Gap of a frustration-free condensate with 5 modes

N bosons with annihilators a, b, c, d, e have the Hamiltonian H/N, where H = 2B₁†B₁ + 3B₂†B₂ + 2B₃†B₃ + B₄†B₄ + 3B₅†B₅ + 3B₆†B₆ + B₇†B₇ and
B₁ = ac − b²
B₂ = ad − 2bc
B₃ = ae − bd
B₄ = ae − 2c²
B₅ = bd − 2c²
B₆ = be − cd
B₇ = 2ce − d²
Bound the least nonzero level Δ as N → ∞.

All bounds are rounded outwards (lower ones down, upper ones up). The percentage width comes from the printed bounds.

H is a sum of positive terms hᵢⱼ, one for each pair of particles. On monomials in the creation operators it acts by differentiation, and is an integer matrix. It conserves n(b) + 2n(c) + 3n(d) + 4n(e). Two particles: H = [[2,−4], [−2,4]] on ac,b²; H = [[3,−6], [−6,12]] on ad,bc; H = [[3,−2,−4], [−2,5,−12], [−2,−6,32]] on ae,bd,c²; H = [[3,−3], [−3,3]] on be,cd; H = [[4,−4], [−2,2]] on ce,d²; and H = 0 on any other pair. So a pair term has norm at most 34.595.

Upper bounds. A condensate φ on which every B vanishes has zero energy. Move one boson to an eigenvector of the weighted sum of ∇B∇Bᵀ/|φ|². That state is an eigenstate of H/N up to an error of order 1/√N, so each nonzero eigenvalue x is at least Δ. A search for condensates with low x gave these examples. By amplitudes a:b:c:d:e,
1:0:0:0:0 has [[0,0,0,0,0], [0,0,0,0,0], [0,0,2,0,0], [0,0,0,3,0], [0,0,0,0,3]], x²(x − 2)(x − 3)² = 0, so Δ ≤ 2.
0:0:0:0:1 has [[3,0,0,0,0], [0,3,0,0,0], [0,0,4,0,0], [0,0,0,0,0], [0,0,0,0,0]], x²(x − 3)²(x − 4) = 0, so Δ ≤ 3.
1:2:4:16:32 has [[3872,−1440,−696,−80,96], [−1440,4576,−2216,−248,160], [−696,−2216,5938,−1964,400], [−80,−248,−1964,1095,−284], [96,160,400,−284,79]]/1301, so Δ ≤ 1.873.
1:1:1:2:2 has [[26,−24,−18,2,6], [−24,52,−28,−2,2], [−18,−28,106,−28,−2], [2,−2,−28,27,−13], [6,2,−2,−13,10]]/11, x²(1331x³ − 26741x² + 154099x − 252588) = 0, so Δ ≤ 2.845.

Lower bounds. H² sums products of pair terms that coincide (≥ 0), share one particle (T) or are disjoint (R ≥ 0). If T + tR ≥ κH for n particles and some fixed t, averaging over the n-subsets of N particles gives T + tR(n − 3)/(N − 3) ≥ κH(N − 2)/(n − 2). For large N the left side is at most H², so Δ ≥ κ/(n − 2). For n = 3, κ is the least generalized eigenvalue away from the zero mode. On the classes of connected states on which H acts:
a²c,ab²: H = [[4,−4], [−4,4]], T = [[8,−8], [−8,8]], κ = 2
a²d,abc,b³: H = [[6,−6,0], [−12,14,−12], [0,−2,12]], T = [[18,−30,72], [−60,100,−240], [24,−40,96]], κ(κ − 11) = 0, κ = 0
a²e,abd,ac²,b²c: H = [[6,−2,−4,0], [−4,8,−12,−12], [−4,−6,36,−4], [0,−6,−4,28]], T = [[18,−12,−28,40], [−24,70,−28,−204], [−28,−14,272,−160], [40,−102,−160,488]], 43κ³ − 1160κ² + 7378κ − 11477 = 0, κ = 2.345
abe,acd,b²d,bc²: H = [[6,−3,−4,−4], [−3,8,−4,−12], [−2,−2,14,−12], [−2,−6,−12,56]], T = [[22,8,−36,−48], [8,78,92,−528], [−18,46,130,−372], [−24,−264,−372,1896]], 193κ³ − 7907κ² + 43760κ − 22308 = 0, κ = 0.5671
ace,ad²,b²e,bcd,c³: H = [[9,−4,−4,−2,−12], [−2,8,0,−6,0], [−2,0,10,−3,0], [−2,−12,−6,20,−36], [−2,0,0,−6,96]], T = [[68,−20,−40,42,−840], [−10,42,44,−74,240], [−20,44,66,−68,132], [42,−148,−136,411,−2844], [−140,80,44,−474,6144]], 556κ⁴ − 46135κ³ + 704491κ² − 2940859κ + 1543724 = 0, κ = 0.6107
ade,bce,bd²,c²d: H = [[6,−6,−4,−4], [−6,19,−4,−6], [−2,−2,12,−12], [−2,−3,−12,38]], T = [[22,−40,−16,24], [−40,201,−4,−234], [−8,−2,90,−144], [12,−117,−144,474]], 160κ³ − 4133κ² + 29386κ − 56379 = 0, κ = 3.128
ae²,bde,c²e,cd²: H = [[6,−2,−4,0], [−4,8,−12,−6], [−4,−6,40,−4], [0,−3,−4,8]], T = [[18,−12,−44,28], [−24,43,−100,−12], [−44,−50,552,−132], [28,−6,−132,50]], 53κ³ − 1091κ² + 4141κ + 661 = 0, κ = −0.1534
be²,cde,d³: H = [[6,−3,0], [−6,7,−12], [0,−2,6]], T = [[18,−21,36], [−42,49,−84], [12,−14,24]], κ(κ − 7) = 0, κ = 0
ce²,d²e: H = [[8,−4], [−4,2]], T = [[32,−16], [−16,8]], κ = 4
That proves nothing.
For n = 4, t = 1, κ is the least generalized eigenvalue away from the zero mode. On the worst classes of connected states on which H acts:
a³d,a²bc,ab³: H = [[9,−6,0], [−18,16,−12], [0,−4,12]], T + R = [[54,−60,72], [−180,208,−264], [72,−88,120]], κ² − 16κ + 12 = 0, κ = 8 − 2√13
ae³,bde²,c²e²,cd²e,d⁴: H = [[9,−2,−4,0,0], [−6,11,−12,−6,0], [−6,−6,48,−4,0], [0,−6,−8,12,−24], [0,0,0,−2,12]], T + R = [[54,−24,−88,28,0], [−72,104,−200,−54,144], [−132,−100,1232,−180,96], [84,−54,−360,188,−432], [0,12,16,−36,120]], 31κ⁴ − 1483κ³ + 20429κ² − 82652κ + 6796 = 0, κ = 0.08396
be³,cde²,d³e: H = [[9,−3,0], [−9,11,−12], [0,−4,6]], T + R = [[54,−42,36], [−126,130,−132], [36,−44,48]], (κ − 2)(κ − 12) = 0, κ = 2
So Δ ≥ 0.0419.

Lower bounds on Δ as n grows. Knabe's version uses only the n-particle gap ε and the pair term's norm, and the other columns are κ/(n − 2):
n | largest matrix | gap ε of H ≥ | Knabe (ε − 34.595)/(n − 2) | t = 0 | t = 1 | t = 100 | seconds
3 | 5 | 6 | none | fails (≈ −0.15) | fails (≈ −0.15) | fails (≈ −0.15) | 0.03
4 | 8 | 7.212 | none | 0.0403 | 0.0419 | 0.0470 | 0.1
5 | 12 | 8.477 | none | 0.425 | 0.427 | 0.435 | 0.1
7 | 24 | 12.04 | none | 0.851 | 0.888 | 0.906 | 0.2
10 | 55 | 17.21 | none | 1.13 | 1.13 | 1.13 | 0.5
15 | 150 | 26.41 | none | 1.34 | 1.34 | 1.34 | 2

So 1.34 ≤ Δ ≤ 1.873, a width of 28% of the upper bound. A worst state (uncertified) at n = 15, t = 100 has mean composition 88:7:1:4:≈0%, against <1:<1:1:20:79% for the best condensate above.